Three qubits, and two modes with longitudinal and transverse coupling

With Pauli matrices X, Y, Z and untruncated oscillators a and b, in units of a's quantum,
H = 1.5(Z₁ + Z₂ + Z₃) + a†a + b†b + 0.4(Z₁ − Z₃)(a + a†) + (0.25(X₁ + X₃) − 0.5X₂)(b + b†).
Bound the ground energy E from below, by sums of squares and by constraints on the ground state's moments.

Bounds are rounded outwards (lower ones down, upper ones up). Gaps and percentages come from the printed numbers, unless stated otherwise.

H is real and commutes with Z₁Z₂Z₃(−1)^(b†b) and the relabelling (3 → 1, 1 → 3, a → −a). A Ritz state with up to 8 quanta gives E ≤ −4.60786034, which is S ≈ 0.108 below the uncoupled level at −4.500. Dropping the squares A†A with A = 0.4(Z₁ − Z₃) + a and A†A with A = 0.25(X₁ + X₃) − 0.5X₂ + b leaves −0.695 + 1.5(Z₁ + Z₂ + Z₃) + 0.25(X₁X₂ + X₂X₃) − 0.125X₁X₃ + 0.32Z₁Z₃, so E ≥ −4.9025, a gap of 2.7 S.

Any other squares A†A may be dropped too, if what remains acts on the qubits alone. Letting A combine a, a†, b, b† and qubit operators of the same symmetry gives −4.6158, closing 97% of that gap. Further terms in A, the best pair first, with the runners-up in brackets:
Z₁Z₂Z₃a and Z₁Z₂Z₃a†: −4.6104, 99% closed (in their place, the pair with Z₁Z₃a would reach about −4.6104 and that with Z₂a −4.6105).
Z₂b and Z₂b†: −4.60867, 99.7% closed (in their place, the pair with Z₁Z₂Z₃b would reach about −4.60874 and that with X₁X₃b −4.60886).

Pruned and rounded, such a certificate is H = R + Σ Qᵢⱼvᵢ†vⱼ, with Q positive semidefinite and given by its lower triangle:
v = (Z₁ − Z₃, a),
Q = [0.161; 0.4, 1].
v = (X₁ + X₃, i(Y₁ + Y₃), X₂, iY₂, b, b†),
Q = [0.149; −0.141, 0.141; −0.197, 0.187, 0.557; 0.179, −0.18, −0.516, 0.496; 0.165, −0.091, −0.318, 0.186, 0.915; 0.085, −0.091, −0.182, 0.186, 0, 0.085].
Expanding reproduces H's terms with oscillators, here up to adjoints and relabelling:
Z₁a: 0.4
X₁b: 0.165 + 0.085 = 0.25
X₂b: −0.318 − 0.182 = −0.5
a†a: 1
b†b: 0.915 + 0.085 = 1
iY₁b: 0.091 − 0.091 = 0
iY₂b: −0.186 + 0.186 = 0
What remains is R = −2.04 + 1.218(Z₁ + Z₃) + 0.468Z₂ + 0.394(X₁X₂ + X₂X₃) + 0.36(Y₁Y₂ + Y₂Y₃) − 0.298X₁X₃ − 0.282Y₁Y₃ + 0.322Z₁Z₃, whose lowest eigenvalue gives E ≥ −4.624. This short version closes 95% of the first gap.

Allowing every A that is linear in the oscillators is the same as minimizing ⟨H⟩ over moments of degree 2 with all ⟨A†A⟩ ≥ 0, and gives −4.6078701. An eigenstate also has ⟨[H, O]⟩ = 0, which that optimum violates. Of the most violated cases, these four gain most, with shares from unrounded bounds:
[H, X₁X₂a] = 0.4iY₁X₂ + 0.4X₁X₂Z₃ − X₁X₂a + 3i(X₁Y₂a + Y₁X₂a) + 0.8i(Y₁X₂a² + Y₁X₂a†a) has the mean 6.4e-4. Imposed alone, it closes 1.2% of what is left.
[H, iY₁X₂Z₃a] = 0.4iY₁X₂ + 0.4X₁X₂Z₃ + 3(X₁X₂Z₃a − Y₁Y₂Z₃a) − iY₁X₂Z₃a + 0.8(X₁X₂Z₃a² + X₁X₂Z₃a†a) + 0.5(Y₁X₂Y₃ab + Y₁X₂Y₃b†a − Z₁X₂Z₃ab − Z₁X₂Z₃b†a) has the mean 6.3e-4. Imposed alone, it closes 1.2% of what is left.
[H, iY₁X₂a] = 0.4X₁X₂ + 0.4iY₁X₂Z₃ + 3(X₁X₂a − Y₁Y₂a) − iY₁X₂a + 0.8(X₁X₂a² + X₁X₂a†a) − 0.5(Z₁X₂ab + Z₁X₂b†a) has the mean −6.3e-4. Imposed alone, it closes 1.2% of what is left.
[H, X₁X₂Z₃a] = 0.4X₁X₂ + 0.4iY₁X₂Z₃ − X₁X₂Z₃a + 3i(X₁Y₂Z₃a + Y₁X₂Z₃a) + 0.8i(Y₁X₂Z₃a² + Y₁X₂Z₃a†a) − 0.5i(X₁X₂Y₃ab + X₁X₂Y₃b†a) has the mean −6.3e-4. Imposed alone, it closes 1.2% of what is left.
A ground state has ⟨O†[H, O]⟩ ≥ 0 as well, since O cannot lower its energy. The cases that limit the fourth moments are
O = a²: ⟨0.8(Z₁a†²a − Z₃a†²a) + 2a†²a²⟩ ≤ 0.
O = ab: ⟨0.25(X₁a†b†a + X₃a†b†a) − 0.5X₂a†b†a + 0.4(Z₁a†b†b − Z₃a†b†b) + 2a†b†ab⟩ ≤ 0.
O = b²: ⟨0.5(X₁b†²b + X₃b†²b) − X₂b†²b + 2b†²b²⟩ ≤ 0.

In the table O runs over the products whose commutator fits the degree, and ⟨Oᵢ†[H, Oⱼ]⟩ is a positive matrix. A row keeps the bound from a subset of its constraints if that came out higher.
constraints | moments | lower bound | gap/S | time
degree 2: squares | 137 | −4.6078701 | 9.0e-5 | 60 ms
and [H, O] | 137 | −4.6078665 | 5.7e-5 | 60 ms
and O†[H, O] | 137 | −4.6078665 | 5.7e-5 | 0.2 s
degree 4: squares alone | 595 | −4.6078701 | 9.0e-5 | 2 s
and O†[H, O] for O = a², ab, b² | 595 | −4.60786080 | 4.3e-6 | 2 s
and [H, O] | 595 | −4.60786058 | 2.2e-6 | 2 s
and O†[H, O] | 595 | −4.60786058* | 2.2e-6 | 20 s
*Proved, but the solver was too inaccurate to tell whether these constraints give more.
Squares of degree 4 alone gain nothing, as their quartic terms cannot cancel. The solver's residuals are bounded with the ground state's ‖aᵏψ‖ ≤ 0.8ᵏ and ‖bᵏψ‖ ≤ 1, which follow from taking those powers for O. Maximizing ⟨H⟩ under the last row's constraints gives E ≤ −4.607831 with no trial state.

With ⟨H⟩ held below the Ritz bound, the sixth row encloses these moments of the equal mixture of ground states:
moment | first row's optimum (uncertified) | proved
⟨Z₁⟩ | −0.987 | [−0.9875, −0.9874]
⟨Z₂⟩ | −0.960 | [−0.9603, −0.9602]
⟨Z₁a⟩ | −0.002 | [−0.0022, −0.0021]
⟨X₁b⟩ | −0.089 | [−0.0894, −0.0893]
⟨X₂b⟩ | 0.158 | [0.1584, 0.1585]
⟨a²⟩ | 0.002 | [0.0017, 0.0018]
⟨a†a⟩ | 4e-4 | [0.0003, 0.0004]
⟨b†b⟩ | 0.046 | [0.0458, 0.0459]